Glauber dynamics of the Ising antiferromagnet in a field on the centred square lattice

Every site of the centred square lattice (each corner site has 4 axial bonds and 4 diagonal bonds; each centre site has 4 diagonal bonds) has a spin + or −. A configuration's weight has a factor 3/5 per axial bond with equal spins, 5/6 per diagonal bond with equal spins and 5 per +. At rate 1 each site is redrawn given the rest. Bound the generator's least nonzero decay rate Δ, for all large periodic systems whose sides are multiples of 6 cells.

All bounds and ranges are rounded outwards (lower limits down, upper ones up). The percentage width comes from the printed bounds.

Dobrushin's bound. A one-site difference between two coupled copies heals at rate 1. It spreads to a neighbour no faster than its influence, the total variation by which it changes that neighbour's law. So Δ ≥ 1 − Σ influence. Throughout, outside neighbours are treated as independent, even if shared or adjacent, which only adds cases. A site's law, as one neighbour (the partner) changes, with one row for each value of its odds:
other neighbours | odds +:− without the partner | P(+) if the partner is +, − | influence (decimals rounded up)
corner site, axial bond (largest only):
axial +++, diagonal ++++ | 25:48 | 5/21, 125/269 | 1280/5649
axial +++, diagonal +++− | 3:4 | 9/29, 5/9 | 64/261
axial +++, diagonal ++−− | 27:25 | 81/206, 9/14 | 180/721
axial +++, diagonal +−−− | 972:625 | 2916/6041, 324/449 | 0.2390
axial ++−, diagonal ++++ | 625:432 | 125/269, 3125/4421 | 0.2422
corner site, diagonal bond (largest only):
axial ++++, diagonal ++− | 27:50 | 9/29, 81/206 | 495/5974
axial ++++, diagonal +−− | 486:625 | 81/206, 2916/6041 | 0.0895
axial ++++, diagonal −−− | 17496:15625 | 2916/6041, 104976/183101 | 0.0907
axial +++−, diagonal +++ | 25:24 | 125/269, 5/9 | 220/2421
axial +++−, diagonal ++− | 3:2 | 5/9, 9/14 | 11/126
centre site, diagonal bond:
diagonal +++ | 625:216 | 3125/4421, 125/161 | 0.0696
diagonal ++− | 25:6 | 125/161, 5/6 | 55/966
diagonal +−− | 6:1 | 5/6, 36/41 | 11/246
diagonal −−− | 216:25 | 36/41, 1296/1421 | 0.0340
With the largest influences rounded up, weighting corner and centre sites 3:1 multiplies each term by the neighbour's weight over the site's, and 1 − max(4·180/721 + (4/3)·0.0696, 12·0.0909) is about −0.091, so it fails.

Pairs. Minus the generator is a sum H of projectors hₓ = 1 − (conditional average over site x), which commute unless adjacent, so H² ≥ H + Σ{h,h′} over bonds. Also {h,h′} ≥ −c(th + h′/t) for any t > 0, with c the two sites' maximal correlation given the rest. The largest distinct values:
bond | their odds without each other | joint weights | c²
axial | 3:4, 3:4 | [[9,20], [20,16]] | 256²/(29·36·29·36) = 4096/68121
axial | 3:4, 27:25 | [[81,125], [180,100]] | 14400²/(206·280·261·225) = 1280/20909
axial | 27:25, 27:25 | [[729,1125], [1125,625]] | 810000²/(1854·1750·1854·1750) = 32400/519841
axial | 27:25, 625:432 | [[10125,11664], [15625,6480]] | 0.0605
diagonal | 486:625, 625:216 | [[253125,104976], [390625,112500]] | 0.00622
diagonal | 17496:15625, 625:216 | [[9112500,3779136], [9765625,2812500]] | 0.00630
diagonal | 25:24, 625:216 | [[15625,6480], [18000,5184]] | 0.00632
diagonal | 3:2, 625:216 | [[3125,1296], [2500,720]] | 0.00607
So c ≤ 180/721 on axial bonds and 0.0795 on diagonal bonds. Then weighting corner and centre sites 3:1 multiplies each term by the neighbour's weight over the site's, and 1 − max(4·180/721 + (4/3)·0.0795, 12·0.0795) is about −0.10, so it fails.

Clusters. A semidefinite program shares the products in H² among the bonds and the connected sets of k sites, so that each set's Σb{h,h′} + Σah is ≥ 0 for every boundary. Then Δ ≥ 1 − Σa, summed over the sets that contain a site.
k | shapes | boundary cases | Δ ≥ (each a constant) | Δ ≥ (each a depends on the neighbours) | unknowns in the latter | seconds
2 | 2 | 290 | fails (≈ −0.091) | 0.0842 | 88 | 0.2
3 | 5 | 5908 | 0.0317 | 0.170 | 471 | 21
Without the positive products of non-neighbours, k = 3 gives 0.163.

Upper bound. Δ ≤ ⟨H²⟩/⟨H⟩ for any test function. Take Σεₓuₓ, with u = 1, −1 on +, − and ε having phases in multiples of π/3 whose differences have mean cosine −1 on axial bonds and 0 on diagonal bonds (averaging over the pattern's symmetric images gives every such bond that mean), of size 4:1 on corner and centre sites. With dₓ = hₓuₓ, the ratio is 1 + 2Σ_bonds Re(ε*ε′)⟨dd′⟩/Σ_sites |ε|²⟨d²⟩. Each average lies between its extremes over all boundary conditions of a surrounding patch:
patch | ⟨d²⟩ corner | ⟨d²⟩ centre | ⟨dd′⟩ axial | ⟨dd′⟩ diagonal | Δ ≤
14 sites (0.06 s) | 0.491 to 0.865 | 0.57 to 0.704 | 0.097 to 0.207 | 0.0272 to 0.0553 | 0.574
20 sites (1 s) | 0.524 to 0.854 | 0.583 to 0.655 | 0.101 to 0.194 | 0.0293 to 0.0514 | 0.549
Per cell, the last is 1 + (−64·0.101)/(16·0.854 + 0.655). So 0.170 ≤ Δ ≤ 0.549, a width of 69% of the upper bound.